Two-sided bounds on the π ionization energies of maleimide

Maleimide, C₄H₃NO₂, is the planar ring NH–C(O)–CH–CH–C(O), numbered 1 to 5 in that order, with O6 on C2 and O7 on C5. The ring atoms lie on a circle in the yz plane, with z pointing from its centre to N1 and numbers increasing from +z towards +y, and outside bonds are radial. Its bonds, and their symmetric copies, are N1–C2 = 1.40, C2–C3 = 1.50, C3–C4 = 1.35, C2–O6 = 1.21, N–H = 1.01 and C–H = 1.09 Å. Ĥ is the Coulomb Hamiltonian of 8 π electrons (42 more are frozen) in 7 orbitals: π₁² π₂² π₃² π₄² of Hartree–Fock (RHF) in cc-pVDZ, and the 3 virtual π combinations closest to the STO-3G space. Its rounded integrals define a finite-basis problem, not the continuum one. Energies are in eV, with totals counted from E(RHF) = −357.433 Eh. The Fock levels are π₁ −17.52 (30% on N1), π₂ −14.99 (31% each on O6 and O7), π₃ −11.78 (54% on N1), π₄ −11.47 (42% each on C3 and C4), π₅ 3.01 (21% each on C3 and C4), π₆ 8.51 (30% each on C2 and C5) and π₇ 9.26 (28% each on C3 and C4). Percentages are uncertified weights of orbitals on atoms and, below, of vectors in excitations i → a of the RHF determinant (only the largest are listed).

ψ is the lowest of 254 ¹A₁ states (in C₂v). Bound the vertical ionization energies I₁ ≤ I₂ ≤ …, counted within each symmetry, to ²B₁ and ²A₂ states of C₄H₃NO₂⁺ in the same orbitals, with trial spaces of up to n + 1 holes and n particles (1h, 2h1p, …) and sharp floors under higher levels. Bounds are rounded outwards. Widths are taken from the printed bounds; other table entries, intermediate steps and diagnostics use unrounded values.

As exceptions, the intervals for I + ε and comparisons between bounds come from the printed numbers. In the tables, the Ritz value θ₁ is an upper bound, and so is rounded up.

A converged Temple bound fixes ψ's energy at −2.0479. Counted from there, Ritz values θ_j are upper bounds on I_j. Let W be the Gram matrix of their residuals, with W₁₁ = σ₁². Let β_m be level m + 1, rounded down after an untimed diagonalization and proved by a Cholesky factorization, so that I_(m+1) ≥ β_m. If θ_m < β_m, the eigenvalues of the m×m matrix θ_j δ_jk − W_jk/√((β_m − θ_j)(β_m − θ_k)) are lower bounds on I₁ to I_m (Lehmann; Temple for m = 1).

²B₁ has 392 states, beginning with 80% π₃ hole, 83% π₄ hole, 66% π₁ hole and 45% π₂ π₄ → π₅, and β₁ = 11.28, β₂ = 15.79 and β₃ = 18.00. The bare π₄ hole has θ = 11.472 + 2.048, and 20% of its variance is from 2h1p terms; its largest part is 11% π₁ π₂ π₄ → π₅ π₆. At 4h3p, θ₁ = 10.708, θ₂ = 11.342, W₁₁ = 3.851, W₂₂ = 2.514 and |W₁₂| = 0.7153. Temple gives I₁ ≥ 10.708 − 3.851/(11.28 − 10.708) ≈ 3.97. For m = 2 the diagonal is 10.708 − 3.851/5.082 = 9.95 and 11.342 − 2.514/4.448 = 10.78, and the coupling 0.7153/√(5.082×4.448) = 0.150, so I₁ ≥ 9.92 and I₂ ≥ 10.80.
space | size | ms | θ₁ | σ₁ | I₁ ≥ (m = 1) | I₁ ≥ (m = 2) | I₁ ≥ (m = 3) | I₂ without β₁ | I₃ without β₂
1h | 3 | 1 | 13.52 | 6.57 | – | −16.91 | – | [−5.42, 13.84] | ≤ 19.57
2h1p | 25 | 0.9 | 12.47 | 6.47 | – | −2.45 | −239 | [4.37, 13.03] | [5.38, 17.84]
3h2p | 123 | 2 | 10.88 | 3.00 | −11.14 | 9.03 | 9.57 | [10.37, 11.42] | [11.08, 16.20]
4h3p | 269 | 5 | 10.71 | 1.96 | 3.97 | 9.92 | 10.14 | [10.97, 11.35] | [13.98, 15.90]
5h4p | 367 | 9 | 10.629 | 0.538 | 10.183 | 10.572 | 10.589 | [11.2812, 11.2904] | [15.58, 15.81]
6h5p | 389 | 10 | 10.6249 | 0.263 | 10.5192 | 10.6114 | 10.6154 | [11.2878, 11.2895] | [15.763, 15.798]
At 3h2p, m = 3 is 17 times as tight as Temple.

²A₂ has 392 states, beginning with 66% π₂ hole, 41% π₃ π₄ → π₅, 40% π₃ π₄ → π₅ and 22% π₄² → π₅, and β₁ = 16.14, β₂ = 16.78 and β₃ = 18.72. The bare π₂ hole has θ = 14.990 + 2.048, and 33% of its variance is from 2h1p terms; its largest part is 8.0% π₂ π₄² → π₅ π₇. At 3h2p, Temple gives I₁ ≥ 13.712 − 3.297²/(16.14 − 13.712) ≈ 9.23.
space | size | ms | θ₁ | σ₁ | I₁ ≥ (m = 1) | I₁ ≥ (m = 2) | I₁ ≥ (m = 3)
1h | 1 | 0.8 | 17.04 | 7.05 | – | – | –
2h1p | 27 | 1 | 15.02 | 6.03 | −17.41 | – | –
3h2p | 121 | 2 | 13.72 | 3.30 | 9.23 | – | −12.94
4h3p | 271 | 5 | 13.40 | 1.65 | 12.41 | 10.75 | 12.82
5h4p | 365 | 9 | 13.345 | 0.636 | 13.199 | 13.224 | 13.264
6h5p | 391 | 11 | 13.3370 | 0.159 | 13.3279 | 13.3296 | 13.3322
At 6h5p, m = 3 is 1.9 times as tight as Temple. At 3h2p, m = 3 is 5.9 times looser than Temple.

The best bounds, including those from β, compare with Koopmans' theorem (ε is the Fock level, as rounded) as follows, for the distinct tabulated levels enclosed to within 2 eV:
state | largest part | I | width/I | Koopmans' −ε | I + ε
1 ²B₁ | 80% π₃ hole | [10.6154, 10.6249] | 0.089% | 11.78 | [−1.1646, −1.1551]
2 ²B₁ | 83% π₄ hole | [11.2878, 11.2895] | 0.015% | 11.47 | [−0.1822, −0.1805]
1 ²A₂ | 66% π₂ hole | [13.3322, 13.3370] | 0.036% | 14.99 | [−1.6578, −1.6530]
3 ²B₁ | 66% π₁ hole | [15.79, 15.798] | 0.051% | 17.52 | [−1.730, −1.722]

So 1 ²B₁ lies at least 0.6629 eV below 2 ²B₁, against Koopmans' order.